He⁺ in a harmonic well, odd in z: a short moment bootstrap, with its complete proof

An electron moves at distance r from a charge 2 fixed at the origin, and at distance ρ from the z axis. A harmonic trap centred on the origin has frequency 0.6 along z and 0 across. E is the lowest level with angular momentum 0 about the z axis that is odd in z. In atomic units
  H = −∇²/2 + V, with V = 9z²/50 − 2/r.
A large variational calculation gives a computed E, which guides the searches but is not used in the proofs. The task is to bound E from both sides without a basis set, by a proof that can be checked by hand.

The configurations are 0 ≤ ρ ≤ r, and V = −2/r + 9r²/50 − 9ρ²/50. The lowest state is unique and has no nodes beyond those that its symmetry forces, so it is χ times a function of r and ρ, where χ = z. As ∇²χ = 0, ∇²(χf) = χΔf, where Δf = ∇²f + 2∇χ·∇f/χ. Then
  |∇r|² = 1, |∇ρ|² = 1, ∇r·∇ρ = ρ/r, Δr = 4/r, Δρ = 1/ρ.

Let ψ be the lowest state, ⟨X⟩ the mean of X with weight |ψ|², and g = ∇ ln(ψ/χ). For any function f, ⟨f(H − E)⟩ = 0, which after integrating by parts reads
  ⟨f|g|²/2 + f(V − E) − Δf/4⟩ = 0.
For any vector field Y, integrating by parts gives
  ⟨Y·g + div Y/2⟩ = 0,
where div includes the weight |χ|², so that div(h∇v) = ∇h·∇v + hΔv. Here Y and ∇f must stay bounded near the charges, have no jumps, and grow at most like a power, so that no boundary term is left. The bootstrap keeps a few of these identities, forgets that they come from a wave function, and allows any probability distribution of the configuration and of g that satisfies them. The bound is the lowest energy of any allowed distribution. An identity that this distribution already satisfies can't improve it alone. One that it violates may not either, if other distributions tie with it. To prove a bound, add the identities with multipliers, so that f and Y become sums, and κ multiplies the virial theorem, ⟨|g|²/2 − V′/2⟩ = 0, where V′ is the derivative of V with respect to a dilation, which multiplies each term by its degree in length. Completing the square in g gives
  ⟨f(V − E) − κV′/2 − Δf/4 + div Y/2 − |Y|²/(2(f + κ))⟩ ≤ 0, provided that f ≥ 0 and f + κ ≥ 0.
So if the function in these brackets is nowhere negative with E₀ in place of E, then (E − E₀)⟨f⟩ ≥ 0, and E ≥ E₀. “Proved” means that this was verified rigorously for all configurations by Bernstein subdivision. Proved bounds are rounded outwards, the window comes from the printed bounds, and its percentage is rounded up. Limits are for ε → 0⁺, and a vanishing probability can still add to a mean that is large there. The distributions are rounded, so they meet even the kept identities only to within about 3% of their terms.

Each round scans a list of 11 simple identities for single additions, taking each f with its matching Y. It also looks for groups, by adding all the identities up to some degree and, if they gain, dropping the least useful in turn. It sets aside additions that gain too little, are numerically doubtful, or would bring more than 6 new identities or 12 in all. Of the rest it keeps the one with the largest estimate of ln(old gap/new gap)/(n + 1), even if another has a better bound. Here n is the number of identities added, and the gap is to the computed E. Any other additions shown are picked afterwards, and only if their bounds are worse and don't nearly tie. The tests on the distributions also come afterwards, and play no part in the choice.

Start with (1) and (2):
  (1) f = 1: ⟨|g|²⟩/2 − 2⟨1/r⟩ + 9⟨r²⟩/50 − 9⟨ρ²⟩/50 − E = 0.
  (2) Y = ∇r: ⟨∇r·g⟩ + 2⟨1/r⟩ = 0.
With f = 1 and Y = ∇r, E ≥ −0.5 is proved.
The allowed distribution with the lowest energy is about this one (computed), which no wave function has:
  probability 1 at r = 2, ρ = 2 (perpendicular to the axis), with g = −∇r

Round 1. Some of the candidate identities, tested on this distribution with E = −0.5:
  (3) f = r: ⟨r|g|²⟩/2 − ⟨1/r⟩ − 2 + 9⟨r³⟩/50 − 9⟨rρ²⟩/50 − E⟨r⟩ = 0.
    Here the left side is 1.00 − 0.50 − 2.00 + 1.44 − 1.44 + 1.00 ≈ −0.50.
  (4) Y = r∇r: ⟨r∇r·g⟩ + 5/2 = 0.
    Here the left side is −2.00 + 2.50 ≈ 0.50.
  (5) f = r²: ⟨r²|g|²⟩/2 − 5/2 − 2⟨r⟩ + 9⟨r⁴⟩/50 − 9⟨r²ρ²⟩/50 − E⟨r²⟩ = 0.
    Here the left side is 2.00 − 2.50 − 4.00 + 2.88 − 2.88 + 2.00 ≈ −2.50.
  (6) Y = r²∇r: ⟨r²∇r·g⟩ + 3⟨r⟩ = 0.
    Here the left side is −4.00 + 6.00 ≈ 2.00.
  (7) Y = ρ∇ρ: ⟨ρ∇ρ·g⟩ + 1 = 0.
    Here the left side is −2.00 + 1.00 ≈ −1.00.
  (8) The virial theorem, from ⟨[H, G]⟩ = 0 for the generator G of dilations: ⟨|g|²⟩/2 − ⟨1/r⟩ − 9⟨r²⟩/50 + 9⟨ρ²⟩/50 = 0.
    Here the left side is 0.500 − 0.500 − 0.720 + 0.720 ≈ 0.000.
Adding identities to those kept so far would give (computed):
  (5) and (6): no gain (meaning under about 1% of what is left to gain)
  (3), (4) and (7): E ≥ −0.19
  (8): no gain
Keep (3), (4) and (7). Leaving one of them out would give, for example (computed):
  (3) and (4) alone: no gain
  (3) and (7) alone: E ≥ −0.42
With none left out, the optimum is near f = 1 + 0.00238r and Y = (1.09 + 0.246r)∇r − 0.248ρ∇ρ.
The search goes on, and adds identities in three more rounds. A short proof is then sought for each round in turn, from the last back, and this is the latest round that gives one. The best bound proved along the way, by Bernstein subdivision, is E ≥ −0.07762, with f = 1 + 0.20426r + 0.005r², Y = (1.15815 + 0.404r + 0.1589r²)∇r + (−0.0697ρ − 0.157rρ)∇ρ and κ = 0.11.

For a short proof, settle for E₀ = −0.2. Try larger and larger scales for the multipliers, rounding them to whole numbers one at a time and optimizing the rest again. The shortest proof found has f = 23 and Y = (25 + 6r)∇r − 6ρ∇ρ. Then
  Δf = 0
  div Y = 100/r + 18
  |Y|² = (25 + 6r)² − 12ρ²(25 + 6r)/r + 36ρ²
  U = f(V − E₀) − Δf/4 + div Y/2 = 4/r + 13.6 + 4.14r² − 4.14ρ²
No term of f is negative, so it remains to show that 2fU ≥ |Y|². Multiply by D = 25r, which is positive:
  2DU = 200 + 680r + 207r³ − 207rρ²
  D|Y|² = 15625r + 7500r² − 7500ρ² + 900r³ − 900rρ²
  N = D(2fU − |Y|²) = 4600 + 15r − 7500r² + 7500ρ² + 3861r³ − 3861rρ²
Put ρ = rv, with r ≥ 0 and 0 ≤ v ≤ 1. Then
  N = 4600 + 15r − 7500r² + 3861r³ + 7500r²v² − 3861r³v² = 32(1 − v²)(15 + 2r)(3 − 2r)² + 721r(1 − v²)(6 − 5r)²/5 + 280 + 39r/5 + 4320v² + 36rv²/5
In the final forms, every term is a product of squares and of factors that are nonnegative in the allowed ranges, so N ≥ 0 everywhere, and E ≥ −0.2.

For an upper bound, try ψ = χP exp(−S), with S = αr and P a polynomial. With the parameters optimized (computed), a constant polynomial gives −0.015.
For one more term in it, eight candidates are tried. The best, and a few of those that do clearly worse, would give:
  r²: −0.045
  r² − ρ²: −0.056
  r³: −0.033
  r⁴: −0.028
  ρ²: −0.036
Keep r² − ρ².
The other seven are tried for the next term, and are listed in the same way:
  r³: −0.059
  r: −0.072
  ρ⁴: −0.057
  r²: −0.059
  ρ²: −0.059
Keep r.

Take S = 5r/3 and P = 3 − (r² − ρ²) + 4r. By the variational principle E ≤ ⟨WP² + |∇P|²/2⟩/⟨P²⟩, where ⟨X⟩ is now the mean of X with weight |χ|² exp(−2S). Here
  W = V + ΔS/2 − |∇S|²/2 = 4/(3r) − 25/18 + 9r²/50 − 9ρ²/50
  P² = 9 + 24r + 10r² + 6ρ² − 8r³ + 8rρ² + r⁴ − 2r²ρ² + ρ⁴
  |∇P|²/2 = 8 − 8r + 8ρ²/r + 2r² − 2ρ²
Averaged over directions with weight |χ|², ρ² → 2r²/5, ρ⁴ → 8r⁴/35 and ρ⁶ → 16r⁶/105. The radial integral has the weight r⁴, with r from 0 to ∞. Every integrand is then a polynomial times an exponential, and ∫rⁿ exp(−kr) = n!/kⁿ⁺¹.
With the exact means, ⟨P²⟩ = 7137/125 and ⟨WP² + |∇P|²/2⟩ ≈ −4.024, which proves E ≤ −0.070.

Together, −0.2 ≤ E ≤ −0.070, a window of 0.13. The continuum for this symmetry starts at 0.9, so the state is bound, and the window is at most 14% of its binding energy.